Delsarte–Yudin bounds for 63 axes on ℝP⁵ with the frame potential (1 − r²)^(9/2)

N = 63 undirected axes in ℝ⁶ act as classical particles. Two at an angle θ have the distance r = sin θ. The energy E sums (1 − r²)^(9/2) over all 1953 pairs, and E₀ is its minimum. Particles may coincide.

Bounds are rounded outwards (lower ones down, upper ones up). Gaps and the slack on the trial come from the printed bounds, and shares of the slack are rounded so that they add up.

With t = cos²θ, a pair has f(t) = t^(9/2). The zonal polynomials of ℝP⁵ are P₁ = (6t − 1)/5, P₂ = (80t² − 48t + 3)/35, P₃ = (112t³ − 120t² + 30t − 1)/21, P₄ = (2304t⁴ − 3584t³ + 1680t² − 240t + 5)/165, P₅ = (5632t⁵ − 11520t⁴ + 8064t³ − 2240t² + 210t − 3)/143, … By the addition theorem, each structure factor S_k = 1 + (2/63) Σ_pairs P_k(t) is a sum of squares. For h = Σ c_k P_k,
E = 1984.5 c₀ − 31.5 h(1) + Σ_pairs (f − h) + 31.5 Σ_(k≥1) c_k S_k,
so E₀ ≥ 1984.5 c₀ − 31.5 h(1) if h ≤ f and c₁, c₂, … ≥ 0. Numerically f = 0.0145 + 0.174 P₁ + 0.375 P₂ + 0.316 P₃ + 0.111 P₄ + 0.0100 P₅ − 0.000745 P₆ + 0.000141 P₇ − (3.91×10⁻⁵) P₈ + … The negative P₆ term rules out h = f.

Linear programs find h, and interval arithmetic proves h ≤ f. The dual optimum (uncertified) gives a particle w partners at each contact point t, and its first negative S_k shows the least degree worth trying next.
degree | t (w) with w ≥ 0.01 | f(t) | lower bound | next S_k ≤ −0.002 (k ≤ 14) | seconds
1 | 0.153 (62) | 0.0002 | 0.42 | S₂ = −3.4 | 0.04
2 | 0 (31.3), 0.309 (30.7) | 0, 0.005 | 4.91 | S₃ = −0.32 | 0.1
3 | 0.019 (35.3), 0.331 (26.7) | 2×10⁻⁸, 0.007 | 5.813 | – | 0.05

The best of 300 descents has, numerically, 2 kinds of site (36 + 27). Its pairs lie at t = 0 (×810), 1/16 (×216), 1/4 (×495), 3/8 (×432), where f = 0, 3.815×10⁻⁶, 0.001953, 0.01211. Its S_k start 0, 0, 0.0089, 2.5, 0.17, 1.1, 0.99, 1.2. Its verified energy gives 5.813 ≤ E₀ ≤ 6.200. Relative to the upper bound, the gap is 93% at degree 1, 21% at 2 and 6.2% at 3.

A short certificate is exactly
h = 0.00921 + 0.104 P₁ + 0.1877 P₂ + 0.0956 P₃,
with h ≤ f proved on 10 subintervals. It has h(1) = 0.39651 against f(1) = 1, so E₀ ≥ 5.787. Its slack on the trial is 0.413. From unrounded values, S₃ supplies 6.5% of that. The table shares out the rest, assigning the trial's pairs to the nearest local minimum of f − h.
t | P₁, P₂, P₃ | f | h | pairs | share of slack
0.019 | −0.177, 0.06, −0.023 | 2×10⁻⁸ | −0.00002 | 1026 | 18.1%
0.331 | 0.197, −0.118, −0.007 | 0.00691 | 0.00690 | 927 | 75.4%

The same h gives E₀ ≥ 0.004605N² − 0.198255N for every N.
N | lower | upper
61 | 5.041 | 5.653
62 | 5.409 | 5.932
63 | 5.787 | 6.200
64 | 6.173 | 6.645
65 | 6.569 | 7.094